Casimir bounds for V₁₂ as an open chain of 12

All 12 sites are V⁴⁺ (s = 1/2). H = Σ J Sᵢ·Sⱼ over 11 bonds (model values, cm⁻¹):
J = 100 on 1–2, 2–3, 3–4, 4–5, 5–6, 6–7, 7–8, 8–9, 9–10, 10–11, 11–12
Bound E₀, the lowest of its 4096 energies, by splitting H into solvable pieces.

Bounds are rounded outwards (lower ones down, upper ones up). Gaps, the slack and its shares come from the printed numbers.

If H is a sum of pieces, E₀ is at least the sum of their lowest eigenvalues. S(A) sums the spins on the sites A, so S(A)² = Σ s(s+1) + 2Σ Sᵢ·Sⱼ. Two such spins of sizes a and b, coupled to c (written a ⊗ b → c), have S(A)·S(B) = [c(c+1) − a(a+1) − b(b+1)]/2. Images are under (1 12)(2 11)(3 10)(4 9)(5 8)(6 7).

Minimizing each bond, E₀ ≥ −11×100×(1/2)×(1/2 + 1) = −825. That would need S₂·S(1,3) = −2×0.75 = −1.5, below its minimum −1.

A star is a site with some of its neighbours. A linear program shares the couplings among stars:
  100 S₂·S(1,3) ≥ −100×(1/2)×(1 + 1) = −100; likewise S₁₁·S(10,12)
  100 S₄·S(3,5) ≥ −100×(1/2)×(1 + 1) = −100; likewise S₉·S(8,10)
  50 S₆·S(5,7) ≥ −50×(1/2)×(1 + 1) = −50; likewise S₇·S(6,8)
  50 S₅·S₆ ≥ −50×(1/2)×(1/2 + 1) = −37.5; likewise S₇·S₈
Pairs in several pieces get their full J: 2×50 = 100 on 5–6, 6–7 (and pairs equivalent by symmetry). So E₀ ≥ −2×100 − 2×100 − 2×50 − 2×37.5 = −575.

Any state's mean energy bounds E₀ from above. A collinear state with 2, 4, 6, 8, 10, 12 down satisfies every bond and gives −11×25 = −275. In a coupled state Sᵢ acts as gᵢS(A) (projection theorem), with g = 1 at first. Joining A to B adds the energy K times the product S(A)·S(B), where K = Σ J gᵢgⱼ over the bonds between them:
  Align S(1,3) to 1: g = 1/2.
  Align S(10,12) to 1: g = 1/2.
  S(1,3) with S₂, 1 ⊗ 1/2 → 1/2: product (0.75 − 2 − 0.75)/2 = −1, K = 2×100×(1/2) = 100, energy −100; g scales by (2 − 1)/0.75 = 4/3 and −1/3.
  S(10,12) with S₁₁, 1 ⊗ 1/2 → 1/2: product (0.75 − 2 − 0.75)/2 = −1, K = 2×100×(1/2) = 100, energy −100; g scales by (2 − 1)/0.75 = 4/3 and −1/3.
  S(1,2,3) with S₅, 1/2 ⊗ 1/2 → 1: product (2 − 0.75 − 0.75)/2 = 0.25, K = 0, energy 0; g scales by 1/2 and 1/2.
  S₈ with S(10,11,12), 1/2 ⊗ 1/2 → 1: product (2 − 0.75 − 0.75)/2 = 0.25, K = 0, energy 0; g scales by 1/2 and 1/2.
  S(8,10,11,12) with S₉, 1 ⊗ 1/2 → 1/2: product (0.75 − 2 − 0.75)/2 = −1, K = 100×(1/2) + 100×(1/3) = 250/3, energy −250/3; g scales by (2 − 1)/0.75 = 4/3 and −1/3.
  S₆ with S(8…12), 1/2 ⊗ 1/2 → 1: product (2 − 0.75 − 0.75)/2 = 0.25, K = 0, energy 0; g scales by 1/2 and 1/2.
  S(6,8…12) with S₇, 1 ⊗ 1/2 → 1/2: product (0.75 − 2 − 0.75)/2 = −1, K = 100×(1/2) + 100×(1/3) = 250/3, energy −250/3; g scales by (2 − 1)/0.75 = 4/3 and −1/3.
  S₄ with S(6…12), 1/2 ⊗ 1/2 → 1: product (2 − 0.75 − 0.75)/2 = 0.25, K = 0, energy 0; g scales by 1/2 and 1/2.
  S(1,2,3,5) with S(4,6…12), 1 ⊗ 1 → 0: product (0 − 2 − 2)/2 = −2, K = 2×100×(1/3)×(1/2) + 100×(1/2)×(1/2) = 175/3, energy −350/3.
So E₀ ≤ −2×100 − 2×250/3 − 350/3 = −1450/3, with S = 0.

method | certified E₀ | relative gap to −514.209
11 bonds | ≥ −825.00 | 60%
+ 10 stars | ≥ −575.00 | 12%
+ mixtures of S(A)², S(B)², S(A)·S(B) on pairs, ≤ 6 connected sites, stars or bicliques (<0.1 s) | ≥ −575.00 | 12%
SDP, ⟨O†O⟩ ≥ 0 for O linear in the spins (36 moments, <0.1 s) | ≥ −825.01 | 60%
SDP, O quadratic (801 moments, 0.9 s) | ≥ −514.294 | 0.017%
collinear | ≤ −275.00 | 47%
coupled | ≤ −483.33 | 6.0%
diagonalization (blocks ≤ 297, <0.1 s) | −514.210 to −514.209 | 0

Uncertified ⟨Sᵢ·Sⱼ⟩, averaged over images, in the ground state (coupled state in brackets): −0.656 (−0.500) on 1–2, −0.291 (−0.500) on 2–3, −0.574 (−0.333) on 3–4, −0.328 (−0.500) on 4–5, −0.554 (−0.333) on 5–6, −0.337 (−0.500) on 6–7. The last split's slack, −514.209 + 575 = 60.791, divides among its pieces by how far their means in that state (from unrounded correlations) exceed their minima:
piece | mean | minimum | share with images
100 S₄·S(3,5) | −90.2 | −100 | 32%
50 S₅·S₆ | −27.7 | −37.5 | 32%
50 S₆·S(5,7) | −44.5 | −50 | 18%
100 S₂·S(1,3) | −94.7 | −100 | 17%
Rounding makes the shares total 99%.

Diagonalization finds S = 0 for the ground state. It puts other total spins, led by 1, above −486.12, so at least 28.089 cm⁻¹ higher.